The order of 3 forms of C₄H₅BO, by two-sided energy bounds

A. 1,2-Oxaborine, C₄H₅BO, is the planar ring O–BH–CH–CH–CH–CH, numbered 1 to 6 in that order. The ring atoms lie on a circle in the yz plane, with z pointing from its centre to O1 and numbers increasing from +z towards +y, and outside bonds are radial. It has O1–B2 = 1.39, B2–C3 = 1.53, C3–C4 = 1.38, C4–C5 = 1.43, C5–C6 = 1.37, C6–O1 = 1.33, B–H = 1.19 and C–H = 1.09 Å. Its state is the lowest ¹A′ in Cs, from π₁² π₂² π₃².
B. 2-Borylfuran, C₄H₅BO, is the planar ring O–C(BH₂)–CH–CH–CH, numbered 1 to 5 in that order, with B6 on C2. The ring atoms lie on a circle in the yz plane, with z pointing from its centre to O1 and numbers increasing from +z towards +y, and outside bonds are radial (120° angles within substituents). It has O1–C2 = 1.37, C2–C3 = 1.40, C3–C4 = 1.42, C4–C5 = 1.38, C5–O1 = 1.33, C2–B6 = 1.51, B–H = 1.19 and C–H = 1.09 Å. Its state is the lowest ¹A′ in Cs, from π₁² π₂² π₃².
C. 3-Borylfuran, C₄H₅BO, is the planar ring O–CH–C(BH₂)–CH–CH, numbered 1 to 5 in that order, with B6 on C3. The ring atoms lie on a circle in the yz plane, with z pointing from its centre to O1 and numbers increasing from +z towards +y, and outside bonds are radial (120° angles within substituents). It has O1–C2 = 1.33, C2–C3 = 1.39, C3–C4 = 1.45, C4–C5 = 1.37, C5–O1 = 1.35, C3–B6 = 1.53, C–H = 1.09 and B–H = 1.19 Å. Its state is the lowest ¹A′ in Cs, from π₁² π₂² π₃².

At each geometry Ĥ is the Coulomb Hamiltonian of 6 π electrons (36 more are frozen) in 6 orbitals: the highest occupied π orbitals of restricted Hartree–Fock in cc-pVDZ, and the virtual combinations that complete the STO-3G π space by largest overlap. Its rounded integrals define a finite-basis problem, not the continuum one. Bound the energy differences, in mEh, from k Lanczos steps on each Hartree–Fock (HF) determinant. Bounds are rounded outwards. Widths are taken from the printed bounds; other table entries, intermediate steps and diagnostics use unrounded values.

As exceptions, Ritz differences, bounds on differences and percentages based on them come from bounds that are already rounded. The percentage after “at least” is rounded down.

Count each spectrum from its own HF energy (−253.974 Eh for A), so that the first Lanczos element is a₁ = 0. Later diagonal elements are a_k, and off-diagonal ones b_k. β is the second level rounded down, proved by an untimed Cholesky factorization of the whole matrix with its lowest state lifted. Percentages are the largest uncertified weights of excitations.
form | HF energy | states | second level | β | largest part of b₁² | b₁ | a₂ | b₂
A | 0 | 175 | 59% π₃ → π₄ | 224 | 11% π₂ π₃ → π₄ π₆ | 207.66 | 888.34 | 393.75
B | 67.90128 | 175 | 48% π₃ → π₄ | 220 | 9.0% π₃² → π₅² | 199.50 | 908.05 | 374.07
C | 72.79358 | 175 | 59% π₃ → π₄ | 233 | 13% π₃² → π₅² | 201.66 | 901.74 | 367.39

The lowest Ritz value U is an upper bound, and Temple's U − σ²/(β − U) a lower one. Lehmann's, the best from the same moments, is the lowest level after adding the diagonal element that makes β an eigenvalue. Take k = 2. For A, U = 888.34/2 − √(888.34²/4 + 207.66²) ≈ −46.15, with the residual σ = 393.75×46.15/√(207.66² + 46.15²) = 85.42, so Temple gives −46.15 − 85.42²/270.15 ≈ −73.2. Lehmann's extra element is 224 + 393.75²/(888.34 − 224 + 207.66²/224) = 404.9, which gives −68.6. For B, U = 908.05/2 − √(908.05²/4 + 199.50²) ≈ −41.90, with the residual σ = 374.07×41.90/√(199.50² + 41.90²) = 76.89, so Temple gives −41.90 − 76.89²/261.90 ≈ −64.5. Lehmann's extra element is 220 + 374.07²/(908.05 − 220 + 199.50²/220) = 381.0, which gives −61.0.

To enclose the difference between B and A (uncertified, 73.15), start from that of the HF energies, add a bound on the first one's correlation energy, and subtract the opposite bound on the second's. The correlation energies shown use Lehmann's bound:
k | ms | correlation, A | correlation, B | Ritz difference (no bound) | Temple | Lehmann | width/difference
1 | 0.6 | [−192.6, 0] | [−181.0, 0] | 67.9 | [−113.1, 260.6] | [−113.1, 260.6] | 5.1
2 | 0.9 | [−68.6, −46.1] | [−61.0, −41.8] | 72.2 | [49.5, 99.4] | [53.0, 94.8] | 0.57
3 | 1 | [−56.0, −51.6] | [−50.8, −46.4] | 73.10 | [66.9, 79.0] | [68.7, 77.6] | 0.12
4 | 1 | [−53.9, −52.7] | [−48.54, −47.56] | 73.04 | [71.62, 74.85] | [72.06, 74.25] | 0.030
6 | 2 | [−53.24, −53.11] | [−47.991, −47.898] | 73.11 | [72.936, 73.344] | [73.020, 73.244] | 0.0031
8 | 3 | [−53.192, −53.180] | [−47.948, −47.937] | 73.14 | [73.123, 73.173] | [73.133, 73.157] | 0.00033

Against the uncertified −53.19 and −47.943, the printed upper bounds at k = 4 are off by 0.49 and 0.383, which cancel to 0.107 in their difference. In the enclosure they add, along with Lehmann's 0.71 and 0.597, to 2.18 before its own rounding. The first row to prove that B lies above A is k = 2. Correlation within this space raises the difference by at least 7.7%.

form | largest weights (uncertified) | correlation, k = 8 | above A | kJ/mol | CCSD(T), kJ/mol
A | 93% RHF | [−53.192, −53.180] | 0 | 0 | 0
B | 94% RHF | [−47.948, −47.937] | [73.133, 73.157] | [192.01, 192.08] | 172.9
C | 94% RHF and 1.1% π₃² → π₅² | [−48.332, −48.325] | [77.641, 77.661] | [203.84, 203.90] | 189.7

The last column, uncertified, correlates the valence electrons in all of cc-pVDZ. It puts B 10% below the middle of its interval, an effect of the small space that the bounds do not cover.